Young-diagram inequalities for the SU(5) J₁–J₂ chain

For each n ∈ ℤ, the site aₙ has five states (colours), P swaps two sites, and

H = Σₙ [4 P(aₙ, aₙ₊₁) + 3 P(aₙ, aₙ₊₂)].

Bound the ground-state energy per site, e, in exact rationals.

Bounds are rounded outwards (lower ones down, upper ones up), but values after ≈ are rounded to the nearest. The gap and percentages come from the printed bounds.

Averaged over n, let x = ⟨P(aₙ, aₙ₊₁)⟩ and y = ⟨P(aₙ, aₙ₊₂)⟩, so that e = 4x + 3y. A block here is two groups of sites, with one coupling inside each and one between them. The sum P(A) of all swaps in a group equals Σ(column − row) over the boxes of its Young diagram, which has at most five rows and is written by row lengths. The swaps across are P(A; B) = P(A ∪ B) − P(A) − P(B), and α⊗β → γ gives the diagrams of A, B and A ∪ B. A block's lowest level is a linear inequality on the means, and a linear program combines these.

Single bonds give x ≥ −1 and y ≥ −1, so e ≥ −4 − 3 = −7. Such blocks of three, four, five or six gain nothing in x and y alone.

Bring in the uncoupled p = ⟨P(aₙ, aₙ₊₃)⟩, which must cancel in the end:
- 2P(a₁, a₃; a₂) − P(a₁, a₃) is least for [11]⊗[1] → [111], at 2(−3 + 1) − (−1) = −3, tied with [2]⊗[1] → [21], so 4x − y ≥ −3.
- 2P(a₁, a₄; a₂) − P(a₁, a₄) is least for [11]⊗[1] → [111], at 2(−3 + 1) − (−1) = −3, tied with [2]⊗[1] → [21], so 2x + 2y − p ≥ −3.
- P(a₁, a₂, a₅, a₆; a₃, a₄) − P(a₃, a₄) is least for [1111]⊗[2] → [21111], at (−9 + 6 − 1) − 1 = −5, tied with [211]⊗[11] → [21111], [211]⊗[2] → [2211] and [22]⊗[2] → [222], so x + 4y + 2p ≥ −5.
Then e = (17/37)(4x − y) + (32/37)(2x + 2y − p) + (16/37)(x + 4y + 2p) ≥ −51/37 − 96/37 − 80/37 = −227/37 ≈ −6.1351. An optimal point is x = −35/37, y = −29/37, p = −17/37.

All two-group blocks of up to six among seven consecutive sites, with 6 unknowns, give e ≥ −213/35 ≈ −6.0857 from 4 inequalities, a separate certificate that is not printed. The uncoupled p was picked with hindsight, by trying subsets of the means in this program's certificate.

From above, take products of antisymmetrized blocks. A swap is −1 inside one, and between blocks its mean is the chance of equal colours. Periods of 1, 2, 3, 4 and 5 sites were searched.
- Single sites, repeated every three sites: give colour 1 to a₁, colour 2 to a₂ and colour 3 to a₃. Then x = 0 and y = 0, so e ≤ 0.
- Pairs, repeated every four sites: antisymmetrize a₁a₂ in colours {1, 2} and a₃a₄ in colours {3, 4}. Then x = (−2×1 + 2×0)/4 = −1/2 and y = 0, so e ≤ −2.
- Up to five sites, repeated every five sites: antisymmetrize a₁a₂a₃a₄a₅ in a singlet. Then x = (−4×1 + 1/5)/5 = −19/25 and y = (−3×1 + 2×1/5)/5 = −13/25, so e ≤ −23/5 = −4.6.

Numerically, weighted clusters of 7 sites certify e ≥ −5.768 (0.3 s), and a matrix-product state of bond dimension 32 certifies e ≤ −5.121 (7 s). The gap between the rational bounds −213/35 (from all two-group blocks) and −23/5 is 1.49, about 23% of the best upper bound's depth below the infinite-temperature energy of 1.4.

The matrix-product state has x = −0.870, y = −0.547 and p = −0.135 (uncertified).